Diffusion coefficient of a generalized exclusion process with up to 2 particles a site

Each site of an infinite chain holds 0 to 2 particles. Strings of adjacent sites change at these rates:
10 ⇌ 01: 4 both ways
11 ⇌ 02: 1/2 forward, 1 back
20 ⇌ 11: 1 forward, 1/2 back
21 ⇌ 12: 4 both ways
In equilibrium the sites are independent, and 0, 1, 2 have probabilities 2/5, 2/5, 1/5. Particles are conserved, so there is no gap: if nothing else is conserved, hydrodynamics predicts that a wave of small wave number k relaxes at the rate Dk². Bound the Green–Kubo coefficient D.

Bounds are rounded outwards (lower ones down, upper ones up). Percentages come from the printed bounds, and the one after “at least” is rounded down.

The density is 4/5, and the particle number's variance per site is χ = 14/25. By the Varadhan–Spohn formula, Dχ is the infimum of ΣPc(d + δG)². The sum is over the forward moves, of probability P, rate c and particle displacement d, and δG is the change in any weighted count G of local patterns. G = 0 gives Dχ ≤ (4/25)(4) + (4/25)(1/2) + (2/25) + (2/25)(4) = 28/25, so D ≤ 2.

Upper bounds. Let N count a pattern, with * for any site. Scaling one count optimally removes b²/A, where b = ΣPc·d·δG and A = ΣPc·δG². For G = N(12) − N(21), the flux Pc splits by (d, δG) as (1, −1): 48/625, (1, 0): 372/625, (1, 1): 232/625, (1, 2): 48/625. The distinct gains from a pattern of up to 3 sites that contains no 0, alone or less its mirror image:
G | b | A | D ≤
N(12) | 28/125 | 224/625 | 1.750
N(112) | 56/625 | 0.1917 | 1.926
N(122) | 28/625 | 0.1065 | 1.967
N(12) − N(21) | 56/125 | 472/625 | 1.526
N(112) − N(211) | 112/625 | 0.3052 | 1.813
N(122) − N(221) | 56/625 | 0.1326 | 1.892
Together, N(12) − N(21) and N(1*2) − N(2*1) have A = [[472,−208], [−208,528]]/625 and b = (56/125, 0). The weights −A⁻¹b = (−0.718, −0.283) remove b·A⁻¹b, and give D ≤ 1.426.

Lower bounds. Take other reversible rates a, of either sign, on the same moves, such that forward minus backward rates in a window equal h(window less its last site) − h(window less its first). Then ΣPa·δG = 0 for every G, and Cauchy–Schwarz gives Dχ ≥ (ΣPad)²/Σ(Pa²/c).
With each rule padded to 2 sites, take a = 5 for 10→01, 2 for 11→02, 4 for 20→11, −1 for 21→12. Then h = 5[1] + 4[2], where brackets test a pattern. So Dχ ≥ (34/25)²/(179/50), and D ≥ 0.9225.
With each rule padded to 4 sites, take a = 30 for 0100→0010, 32 for 0101→0011, 22 for 0102→0012, 32 for 1100→1010, 34 for 1101→1011, 24 for 1102→1012, 22 for 2100→2010, 24 for 2101→2011, 14 for 2102→2012, 7 for 0110→0020, 12 for 0111→0021, 16 for 0112→0022, 3 for 1110→1020, 8 for 1111→1021, 12 for 1112→1022, −2 for 2110→2020, 3 for 2111→2021, 7 for 2112→2022, 14 for 0200→0110, 6 for 0201→0111, −4 for 0202→0112, 24 for 1200→1110, 16 for 1201→1111, 6 for 1202→1112, 32 for 2200→2110, 24 for 2201→2111, 14 for 2202→2112, 2 for 0210→0120, 10 for 0211→0121, 10 for 0212→0122, 10 for 1210→1120, 18 for 1211→1121, 18 for 1212→1122, 10 for 2210→2120, 18 for 2211→2121, 18 for 2212→2122. Then h = 30[*1*] + 2[*11] − 8[*12] + 14[*2*] + 10[*21] + 18[*22] − 2[1*1] + 8[1*2] + 2[11*] − 9[111] − 18[112] + 10[12*] − 18[122] + 8[2*1] + 18[2*2] − 8[21*] − 18[211] − 18[212] + 18[22*] − 18[221] − 36[222]. So Dχ ≥ (196/25)²/(53942/625), and D ≥ 1.271.

Optimizing over all patterns, or all such rates, within a window:
sites | independent choices of a | D ≥ | D ≤ | seconds
2 | 2 | 0.9230 | 1.526 | <0.01
3 | 2 | 0.9230 | 1.423 | 0.01
4 | 8 | 1.272 | 1.398 | 0.06
5 | 16 | 1.299 | 1.391 | 0.8
6 | 54 | 1.355 | – | 0.4

So 1.355 ≤ D ≤ 1.391, a width of 2.6% of the upper bound. The uncorrelated estimate G = 0 is too high by at least 43%. With the same rates at other densities (a on 5 sites, G on 4):
density | bound from G = 0 | D ≥ | D ≤
20/181 | 3.367 | 3.320 | 3.326
8/25 | 2.646 | 2.386 | 2.418
24/17 | 2.174 | 1.625 | 1.699
180/101 | 2.942 | 2.796 | 2.813